Critical couplings of the well e^(−r) + 2e^(−6r), from Birman–Schwinger traces

In the continuum in three dimensions, H = −∇² − g v(r) (ħ = 1, mass ½), with v(r) = e^(−r) + 2e^(−6r). Bound states with ℓ = 0 appear at couplings g₁ < g₂ < …. Bound the first two from the sums Tₙ = Σⱼ gⱼ⁻ⁿ, then repeat for v multiplied by e^(−r) and for v multiplied by r.

Bounds are rounded outwards (lower ones down, upper ones up). Percentages come from the printed numbers.

At zero energy the reduced radial function obeys f″ = −g v f. Starting from f(∞) = 1, it is regular when the Jost function D(g) = f(0) vanishes. In f = Σ(−g)ⁿfₙ, with f₀ = 1, each fₙ₊₁ is v fₙ integrated twice from infinity. With D = Σ(−g)ⁿdₙ:

v f₀ = e^(−r) + 2e^(−6r)
f₁ = e^(−r) + e^(−6r)/18
d₁ = 1 + 1/18 = 19/18 ≈ 1.055556
v f₁ = e^(−2r) + 37e^(−7r)/18 + e^(−12r)/9
f₂ = e^(−2r)/4 + 37e^(−7r)/882 + e^(−12r)/1296
d₂ = 1/4 + 37/882 + 1/1296 = 18589/63504 ≈ 0.2927217
v f₂ = e^(−3r)/4 + 239e^(−8r)/441 + 5377e^(−13r)/63504 + e^(−18r)/648
f₃ = e^(−3r)/36 + 239e^(−8r)/28224 + 5377e^(−13r)/10732176 + e^(−18r)/209952
d₃ = 1/36 + 239/28224 + 5377/10732176 + 1/209952 ≈ 0.03675153
d₄ ≈ 0.002618295, d₅ ≈ 0.0001199529, d₆ ≈ 3.827196×10⁻⁶

Decimals are shown rounded, and later steps use unrounded values. D is the determinant Π(1 − g/gⱼ) of a positive kernel, so T₁ = d₁, T₂ = d₁T₁ − 2d₂, and so on by Newton's identities:

T₂ = 361/324 − 18589/31752 = 16789/31752 ≈ 0.5287541
T₃ = 318991/571536 − 353191/1143072 + 127793333/1159075008 ≈ 0.3593999
T₄ ≈ 0.3793665 − 0.1547778 + 0.03879328 − 0.01047318 ≈ 0.2529088
T₅ ≈ 0.1790237, T₆ ≈ 0.1268653

Positivity means Tₙ^(−1/n) < g₁ < Tₙ₋₁/Tₙ. By Bonferroni's inequalities, the first zero of D cut off at order n is a lower bound for odd n and an upper one for even n. A validated node count gives 1.41074298 < g₁ < 1.41074299, and brackets give each printed bound's relative error, from the middle of that interval.

n | Tₙ^(−1/n) | Tₙ₋₁/Tₙ | zero at order n
1 | 0.94 (33%) | none | 0.94 (33%)
2 | 1.375 (2.5%) | 2.00 (42%) | none
3 | 1.4065 (0.30%) | 1.472 (4.3%) | 1.389 (1.5%)
4 | 1.41012 (0.044%) | 1.422 (0.80%) | 1.4123 (0.11%)
5 | 1.410645 (0.0069%) | 1.4128 (0.15%) | 1.410673 (0.0050%)
6 | 1.410726 (0.0012%) | 1.41114 (0.028%) | 1.4107453 (0.00016%)

Four traces also define a 2×2 Ritz problem, (T₁ − gT₂)(T₃ − gT₄) = (T₂ − gT₃)², or g² − 16.87581g + 21.89093 = 0. Its roots G₁ ≈ 1.41599 and G₂ ≈ 15.460 give g₁ ≤ 1.4160, 2.1 times closer than T₃/T₄, and g₂ ≤ 15.46. Taking G₂⁻⁴ ≈ 0.0000175 out of T₄ raises that trace's bound from 1.410129 to g₁ ≥ 1.410153, which removes 3.9% of its error. Taking G₁⁻² ≈ 0.49875 out of T₂ gives g₂ ≥ 5.77, which is 17% below the node count's g₂ ≈ 6.9659.

For v multiplied by e^(−r):
v f₀ = e^(−2r) + 2e^(−7r)
f₁ = e^(−2r)/4 + 2e^(−7r)/49
d₁ = 1/4 + 2/49 = 57/196 ≈ 0.2908163
v f₁ = e^(−4r)/4 + 53e^(−9r)/98 + 4e^(−14r)/49
f₂ = e^(−4r)/64 + 53e^(−9r)/7938 + e^(−14r)/2401
d₂ = 1/64 + 53/7938 + 1/2401 = 282769/12446784 ≈ 0.02271824
v f₂ = e^(−6r)/64 + 4817e^(−11r)/127008 + 2678e^(−16r)/194481 + 2e^(−21r)/2401
f₃ = e^(−6r)/2304 + 4817e^(−11r)/15367968 + 1339e^(−16r)/24893568 + 2e^(−21r)/1058841
d₃ = 1/2304 + 4817/15367968 + 1339/24893568 + 2/1058841 ≈ 0.0008031498
d₄ ≈ 0.00001608541
T₂ = 3249/38416 − 282769/6223392 = 243569/6223392 ≈ 0.03913766
T₃ = 4627811/406594944 − 5372611/813189888 + 79026709/32798658816 ≈ 0.007184485
T₄ ≈ 0.002089366 − 0.000889139 + 0.000233569 − 0.000064342 ≈ 0.001369454
Then g² − 59.11692g + 281.5625 = 0, so 5.1984 ≤ g₁ ≤ 5.225 and, from T₂, 19.9 ≤ g₂ ≤ 53.9.

For v multiplied by r:
v f₀ = r e^(−r) + 2r e^(−6r)
f₁ = (2 + r)e^(−r) + (1/54 + r/18)e^(−6r)
d₁ = 2 + 1/54 = 109/54 ≈ 2.018519
v f₁ = (2r + r²)e^(−2r) + (217r/54 + 37r²/18)e^(−7r) + (r/27 + r²/9)e^(−12r)
f₂ = (7/8 + r + r²/4)e^(−2r) + (1852/64827 + 1963r/18522 + 37r²/882)e^(−7r) + (7/93312 + r/1944 + r²/1296)e^(−12r)
d₂ = 7/8 + 1852/64827 + 7/93312 ≈ 0.9036434
d₃ ≈ 0.1741120, d₄ ≈ 0.01860395
T₂ = 11881/2916 − 202454167/112021056 = 28218481/12446784 ≈ 2.267130
T₃ ≈ 4.5762445 − 1.8240209 + 0.5223359 ≈ 3.274560
T₄ ≈ 6.609759 − 2.048677 + 0.3514482 − 0.07441582 ≈ 4.838114
Then g² − 9.524260g + 5.977665 = 0, so 0.67427 ≤ g₁ ≤ 0.6756 and, from T₂, 3.63 ≤ g₂ ≤ 8.85.

In these two cases node counts give g₁ ≈ 5.2012 and 0.67438, and g₂ ≈ 24.101 and 4.2499, so g₂/g₁ goes from 4.94 to 4.63 and 6.30. Bargmann's 1/T₁ now falls short of g₁ by 34% and 27%, and T₂^(−1/2) by 2.8% and 1.5%.